The monomer–dimer gas on a two-dimensional net with coordination 2, 3 and 5

The infinite net has sites A to E in each cell (r₁,r₂). The bonds are A–A(0,1), A–C(−1,0), A–E, A–E(0,−1), B–B(0,1), B–C, C–D, D–E, E–E(0,1) and their translates, where a bare letter means cell 0. Dimers cover bonds, no two sharing a site, with activity z = 1/2. Bound the pressure p = lim (ln Z)/N per site.

Bounds are rounded outwards (lower ones down, upper ones up). Gaps and percentages come from the printed numbers.

By Heilmann–Lieb the matching polynomial's roots are real, with squares x ≤ 4(5 − 1) = 16. So p is the mean of g(x) = ½ ln(1 + (1/2)x), whose derivatives alternate in sign. By Godsil, ⟨xᵏ⟩ counts closed walks of length 2k on the tree of self-avoiding paths.

From A, the paths of 1, 2, … steps number 5, 18, 51, 134, 352, and the closed walks of 2, 4, … steps 5, 5² + 4×4 + 2 = 43, 5³ + 2×5×18 + 4×4² + 2² + 51 = 424, then 4448 and 48320.
From B, the paths of 1, 2, … steps number 3, 6, 13, 38, 122, and the closed walks of 2, 4, … steps 3, 3² + 3×2 = 15, 3³ + 2×3×6 + 3×2² + 13 = 88, then 576 and 4174.
From C, the paths of 1, 2, … steps number 3, 7, 24, 72, 192, and the closed walks of 2, 4, … steps 3, 3² + 4 + 2 + 1 = 16, 3³ + 2×3×7 + 4² + 2² + 1² + 24 = 114, then 974 and 9320.
From D, the paths of 1, 2, … steps number 2, 6, 22, 68, 186, and the closed walks of 2, 4, … steps 2, 2² + 2 + 4 = 10, 2³ + 2×2×6 + 2² + 4² + 22 = 74, then 668 and 6686.
From E, the paths of 1, 2, … steps number 5, 17, 50, 136, 358, and the closed walks of 2, 4, … steps 5, 5² + 4×4 + 1 = 42, 5³ + 2×5×17 + 4×4² + 1² + 50 = 410, then 4284 and 46468.
With two rings of 3 bonds per cell, the mean first departs from that on the tree of all non-reversing paths at k = 3: 1122/5 − 6×2/5 = 222.

For k = 0, 1, …, the moments mₖ = ⟨xᵏ⟩ begin 1, 18/5, 126/5, 222, 2190, 114968/5, 1252566/5, 13969512/5. The means of (16 − x)xᵏ begin 62/5, 162/5, 906/5, 1362, 60232/5, 586922/5.

A Gauss, Radau or Lobatto rule replaces the spectrum by a few weighted nodes with the same moments up to order K, fixing none, one or both ends of x's range as nodes. The others are the roots of a polynomial that is orthogonal under the weight which vanishes at those ends. The rule integrates a Hermite interpolant of g, whose remainder has one sign, so rules with a node at 0 give lower bounds and the others upper bounds.
K = 1: Lobatto gives (31/40) g(0) + (9/40) g(16), so p ≥ 0.247.
   Gauss gives g(18/5), so p ≤ 0.515.
K = 2: Radau gives (17/35) g(0) + (18/35) g(7), so p ≥ 0.386.
   Radau gives 0.926265 g(81/31) + (153/2075) g(16) ≈ 0.38704 + 0.08101, so p ≤ 0.469.
K = 3: Lobatto gives 0.4129 g(0) + 0.5567 g(151/27) + (171/5620) g(16) ≈ 0 + 0.371 + 0.033, so p ≥ 0.404.
   Gauss, from the roots of 51x² − 547x + 684, gives 0.72498 g(1.4452) + 0.27502 g(9.2803) ≈ 0.19713 + 0.23788, so p ≤ 0.436.
K = 4: Radau, from the roots of 57x² − 795x + 2050, gives 0.3046 g(0) + 0.52326 g(3.415) + 0.17216 g(10.53) ≈ 0 + 0.2606 + 0.1580, so p ≥ 0.418.
   Radau, from the roots of 1247x² − 11477x + 11766, gives 0.6610 g(1.175) + 0.3263 g(8.028) + 0.01271 g(16) ≈ 0.153 + 0.263 + 0.014, so p ≤ 0.430.
K = 5: Lobatto, from the roots of 23532x² − 298977x + 682841, gives 0.2786 g(0) + 0.51105 g(2.9854) + 0.205489 g(9.71968) + 0.004813 g(16) ≈ 0 + 0.23339 + 0.18166 + 0.00529, so p ≥ 0.4203.
   Gauss, from the roots of 18732x³ − 316479x² + 1265923x − 740556, gives 0.5100 g(0.7036) + 0.36364 g(5.0375) + 0.12635 g(11.154) ≈ 0.07687 + 0.22875 + 0.11900, so p ≤ 0.4247.
K = 6: Radau, from the roots of 41142x³ − 814734x² + 4449013x − 5929211, gives 0.2210 g(0) + 0.42852 g(1.9770) + 0.247685 g(6.35459) + 0.10277 g(11.471) ≈ 0 + 0.14728 + 0.17705 + 0.09801, so p ≥ 0.4223.
   Radau, from the roots of 4566558x³ − 72441318x² + 265251709x − 136083915, gives 0.47607 g(0.6111) + 0.37540 g(4.561) + 0.14687 g(10.69) + 0.0016583 g(16) ≈ 0.0635 + 0.2230 + 0.1357 + 0.0018, so p ≤ 0.4240.

Gaps are relative to the last row's midpoint, p ≈ 0.423, and some odd K are skipped.
K | p ≥ | p ≤ | gap/p
6 | 0.4223 | 0.4240 | 0.40%
7 | 0.42259 | 0.42325 | 0.16%
8 | 0.42287 | 0.42315 | 0.066%
10 | 0.422967 | 0.423013 | 0.011%
12 | 0.4229820 | 0.4229902 | 0.0019%
14 | 0.4229847 | 0.4229863 | 0.00038%
15 | 0.42298500 | 0.42298563 | 0.00015%
These rules and 15 exact moments took 2 s. The Mayer series begins 9/10 − 63/40 + 37/8 − 1095/64 ≈ −13.16, with growing terms. At K = 8, knowing only x ≤ 32 gives p ≤ 0.42320, and having no ceiling p ≤ 0.42325, which multiply the gap by 1.2 and 1.4.

The covered share of the sites is ρ = ⟨zx/(1 + zx)⟩. Its derivatives in x alternate too, and the rules without the top node are Padé approximants. These are the first few.
ρ ≤ 18z/(5 + 18z) ≤ 0.6429
ρ ≥ 18z/(5 + 35z) = 0.4000
ρ ≤ (918z + 3420z²)/(255 + 2735z + 3420z²) ≤ 0.5304
ρ ≥ (1026z + 7128z²)/(285 + 3975z + 10250z²) ≥ 0.4746
ρ ≤ (337176z + 3336390z² + 3702780z³)/(93660 + 1582395z + 6329615z² + 3702780z³) ≤ 0.5002
K = 15 gives 0.4924683 ≤ ρ ≤ 0.4924759. The Bethe approximation, which ignores rings, gives p ≈ 0.42354, and that lies 0.13% of p above the upper bound.